Li²⁺ in a spherical cavity with a screening cloud: local-energy bounds

In atomic units, H = −½∇² − 3/r + 0.9 − 0.012r² acts in the 3D continuum region r < 5, with ψ = 0 at r = 5. The terms after the first two are the potential of a uniform cloud of charge −3 that fills the ball. Bound E, the second level with ℓ = 3, from both sides. Levels are counted within that sector.

Bounds, including intermediate ones, are rounded outwards (lower ones down, upper ones up). Gaps and shortfalls come from the printed numbers.

The terms 0.9 − 0.012r² are at least 0.6. Removing the wall at r = 5 lowers every level, to the Coulomb level n = 3 + 2 = 5, so E ≥ −3²/(2·5²) + 0.6 = 0.4200. A share 0.36 of the kinetic energy holds −3/r above its level n = 4, −(9/32)/0.36. The other 0.64 sees the empty cavity, whose second level exceeds 2.17, so E ≥ 0.64·2.17 − (9/32)/0.36 + 0.6 ≥ 1.207. The tangent 3/r ≤ (115/32)/r² + 72/115 turns the empty cavity's Bessel order 7/2 into 9/4. That function's second positive zero exceeds 8.757, so E ≥ 8.757²/50 − 72/115 + 0.6 ≥ 1.507.

Put r = 5x and write the radial function as r³ f(x). On 0 < x < 1,
  Hf = [−x f″ − 8f′ − (30 − 45x + 15x³)f]/(50x).
The boundary condition is f(1) = 0. Any such f with one simple node and a bounded local energy e = Hf/f is the second eigenfunction of H − e, with eigenvalue 0, so E lies between the extremes of e. The node is put at x = 7/11. For e to stay finite, f needs f′(0) = −(15/4)f(0) (the cusp), f″(1) = −8f′(1) and f″(7/11) = −(88/7)f′(7/11).

The simplest choice is f = 245588 − 920955x + 1060780x² − 153962x³ − 423720x⁴ + 192269x⁵ = (1 − x)(7 − 11x)(35084 − 41349x − 9918x² + 17479x³). Then e = (559602 − 522381x − 299388x² + 281358x³ + 29754x⁴ − 52437x⁵)/(350840 − 413490x − 99180x² + 174790x³), which is least at x = 1 and greatest near x = 0.74, so −97/360 ≤ E ≤ 1.97.

Degree 7 allows:
  f = (1 − x)(7 − 11x)(392 − 462x − 332x² + 687x³ − 302x⁴ + 33x⁵) = 2744 − 10290x + 10304x² + 5703x³ − 18132x⁴ + 13224x⁵ − 3916x⁶ + 363x⁷,
  f′ = −10290 + 20608x + 17109x² − 72528x³ + 66120x⁴ − 23496x⁵ + 2541x⁶,
  f″ = 20608 + 34218x − 217584x² + 264480x³ − 117480x⁴ + 15246x⁵,
  50x·Hf = 246708x − 943260x² + 1049238x³ + 161505x⁴ − 1061772x⁵ + 591441x⁶ + 84870x⁷ − 182025x⁸ + 58740x⁹ − 5445x¹⁰,
  e = (35244 − 44124x − 18954x² + 43671x³ − 9600x⁴ − 8820x⁵ + 4530x⁶ − 495x⁷)/(19600 − 23100x − 16600x² + 34350x³ − 15100x⁴ + 1650x⁵).
Expand both polynomials in x^j(1 − x)^(7 − j):
j | numerator | denominator | ratio
0 | 35244 | 19600 | 1.7982
1 | 202584 | 114100 | 1.7755
2 | 456426 | 256400 | 1.7801
3 | 520581 | 290850 | 1.7899
4 | 326604 | 180300 | 1.8114
5 | 113130 | 61550 | 1.8380
6 | 19968 | 11000 | 1.8153
7 | 1452 | 800 | 1.8150
The denominators are positive, so f has no other zero and e is a weighted mean of the ratios. Rows 1 and 5, rounded outwards, prove 1.7754 ≤ E ≤ 1.8381. Subdivision sharpens that to 1.7838 ≤ E ≤ 1.8206, with e least near x = 0.25.

The next level in the sector is Δ ≈ 1.44 higher. Polynomials that share a numerical solution's node, near x = 0.6342, are fitted to flatten e about its energy. Checked exactly, they give:
degree | lower | upper | gap/Δ | seconds
7 | 1.790 | 1.811 | 0.015 | 0.01
9 | 1.80096 | 1.80118 | 1.5e-4 | 0.02
11 | 1.8010702 | 1.8010795 | 6.5e-6 | 0.03
13 | 1.801074940 | 1.801075031 | 6.3e-8 | 0.04

At E ≈ 1.801 the eigenfunction's series begins 1 − 3.75x + 3.75x² + 1.88x³ − 5.46x⁴ + 2.25x⁵, and f/2744 begins 1 − 3.75x + 3.76x² + 2.08x³ − 6.61x⁴ + 4.82x⁵. The printed f of degree 7 has ⟨r⟩ ≈ 2.916, against 2.919 for the eigenfunction (both uncertified). Its bounds are 0.026 Δ apart, while its mean energy is only 2.3e-5 Δ below E (from unrounded values). With the node held at 7/11, the fit of degree 13 gives only 1.786 ≤ E ≤ 1.823, a gap of 0.026 Δ. The comparison bounds fall short of the best upper bound by 0.96 Δ (free atom), 0.41 Δ (shared kinetic energy) and 0.20 Δ (inverse-square tangent).

Local-energy bounds on the lowest level at four values of ℓ:
ℓ | lower | upper
0 | −3.6041 | −3.6040
1 | −0.2630 | −0.2629
2 | 0.3828 | 0.3829
3 | 0.7962 | 0.7963
So E lies above the lowest levels of ℓ = 0, 1, 2 and 3.